A moment hierarchy for spins 3/2 on a ring of 9

All 9 sites have spin s = 3/2. H = Σ J Sᵢ·Sⱼ over 9 bonds:
J = 1 on 1–2, 1–9, 2–3, 3–4, 4–5, 5–6, 6–7, 7–8, 8–9
It has 262,144 states and 18 site symmetries. Enclose its ground-state energy E₀.

Bounds are rounded outwards (lower ones down, upper ones up), and μ is rounded up. Gaps and percentages come from the printed bounds.

Luttinger–Tisza. The matrix J has det(x − J) = (x + 1)²(x − 2)(x³ − 3x + 1)². Its lowest eigenvalue is about −1.8794 (2-fold), so J + μ ⪰ 0 for μ = 1.88. Then H + ½Σ μSᵢ² is a sum of squares, and E₀ ≥ −½Σ μ s(s+1) = −½(9×1.88×3.75) ≥ −31.725. With s² instead, unentangled states have ⟨H⟩ ≥ −19.035.

Or split H into solvable pieces and their symmetry images, and add up the minima. S(A) sums the spins on the sites A:
  0.5 S₁·S(2,9) ≥ −0.5×(3/2)×(3 + 1) = −3 [9 images]
Pairs in several pieces get their full J: 2×0.5 = 1 on 1–2 (and pairs equivalent by symmetry). So E₀ ≥ −9×3 = −27. Luttinger–Tisza's optimum would make 0.5 S₁·S(2,9) ≈ −3.52, below its minimum.

From above, couple spins of sizes a and b to c (a ⊗ b → c), step by step. In a coupled state Sᵢ acts as gᵢS(A) (projection theorem), with g = 1 at first. Joining A to B adds the energy K times the product S(A)·S(B), where K = Σ J gᵢgⱼ over the bonds between them:
  Align S(2,4) to 3: g = 1/2.
  Align S(5,7) to 3: g = 1/2.
  S(5,7) with S₆, 3 ⊗ 3/2 → 3/2: product (3.75 − 12 − 3.75)/2 = −6, K = 2×1×(1/2) = 1, energy −6; g scales by (12 − 6)/3.75 = 8/5 and −3/5.
  S(2,4) with S₃, 3 ⊗ 3/2 → 3/2: product (3.75 − 12 − 3.75)/2 = −6, K = 2×1×(1/2) = 1, energy −6; g scales by (12 − 6)/3.75 = 8/5 and −3/5.
  S(2,3,4) with S₉, 3/2 ⊗ 3/2 → 3: product (12 − 3.75 − 3.75)/2 = 2.25, K = 0, energy 0; g scales by 1/2 and 1/2.
  S₁ with S(2,3,4,9), 3/2 ⊗ 3 → 3/2: product (3.75 − 3.75 − 12)/2 = −6, K = 1×(2/5) + 1×(1/2) = 0.9, energy −5.4; g scales by (3.75 − 6)/3.75 = −3/5 and 8/5.
  S(1,2,3,4,9) with S(5,6,7), 3/2 ⊗ 3/2 → 2: product (6 − 3.75 − 3.75)/2 = −0.75, K = 1×(16/25)×(4/5) = 0.512, energy −0.384; g scales by 1/2 and 1/2.
  S(1…7,9) with S₈, 2 ⊗ 3/2 → 1/2: product (0.75 − 6 − 3.75)/2 = −4.5, K = 2×1×(2/5) = 0.8, energy −3.6.
So E₀ ≤ −2×6 − 5.4 − 0.384 − 3.6 = −21.384, with S = 1/2.

Matrix-product states of spin 1/2 keeping 10, 30 and 84 multiplets (0.7 s) certify E₀ ≤ −24.640, −24.647 and −24.647. From below, minimize ⟨H⟩ over moments that obey ⟨O†O⟩ ≥ 0 for O in a growing span of operators, and two commutator conditions that any ground state meets. Quadratics are Sᵢ·Sⱼ, Sᵢ×Sⱼ and the symmetric traceless tensors SᵢᵃSⱼᵇ (also with i = j). Gaps are relative to the best trial energy, −24.647:
  the identity and the 9 spins, which is Luttinger–Tisza with the best μ (4 moments, <0.1 s): E₀ ≥ −31.715, gap 29%
  + quadratics on the 9 bonds (22 moments, <0.1 s): E₀ ≥ −25.658, gap 4.1%
  + quadratics on 18 pairs within distance 2 (42 moments, <0.1 s): E₀ ≥ −25.547, gap 3.7%
  + quadratics on all 36 pairs (54 moments, 0.1 s): E₀ ≥ −25.181, gap 2.2%
  + ⟨[H, Sᵢ·Sⱼ×Sₖ]⟩ = 0 (54 moments, <0.1 s): E₀ ≥ −25.178, gap 2.2%
  + ⟨[O†, [H, O]]⟩ ≥ 0 (54 moments, 0.2 s): E₀ ≥ −25.144, gap 2.0%
  + Sᵢ(Sⱼ·Sₖ) and Sᵢ·Sⱼ×Sₖ on connected sites (114 moments, 0.2 s): E₀ ≥ −25.031, gap 1.6%
So −2.7813 ≤ E₀/9 ≤ −2.7385. Entanglement gains at least −19.035 + 24.647 = 5.612, and the enclosure's width, 0.384, is 6.8% of that.

The quadratics gain 6.534 in reaching −25.181. That bound falls to −25.546 (6% of the gain lost) without Sᵢ·Sⱼ, falls to −29.225 (62% of the gain lost) without Sᵢ×Sⱼ and falls to −25.185 (under 1% of the gain lost) without the tensors.

Uncertified mean ⟨Sᵢ·Sⱼ⟩ in the last relaxation (trial state in brackets):
  distance 1: −2.78 (−2.74) on 9 pairs like 1–2
  distance 2: 1.56 (1.55) on 9 pairs like 1–3
  distance 3: −0.96 (−0.95) on 9 pairs like 1–4
  distance 4: 0.30 (0.30) on 9 pairs like 1–5
The pieces' gap of 9.5% arises as the trial state's unrounded correlations give 0.5 S₁·S(2,9) ≈ −2.74 against −3.

With ⟨H⟩ at most the trial energy, quadratics and commutators certify that in any ground state ⟨Sᵢ·Sⱼ⟩, averaged over the 9 pairs like 1–3, is in [1.37, 1.66], out of [−3.75, 2.25]. Likewise S(S+1) ≤ 2.5, so the total spin is 1/2.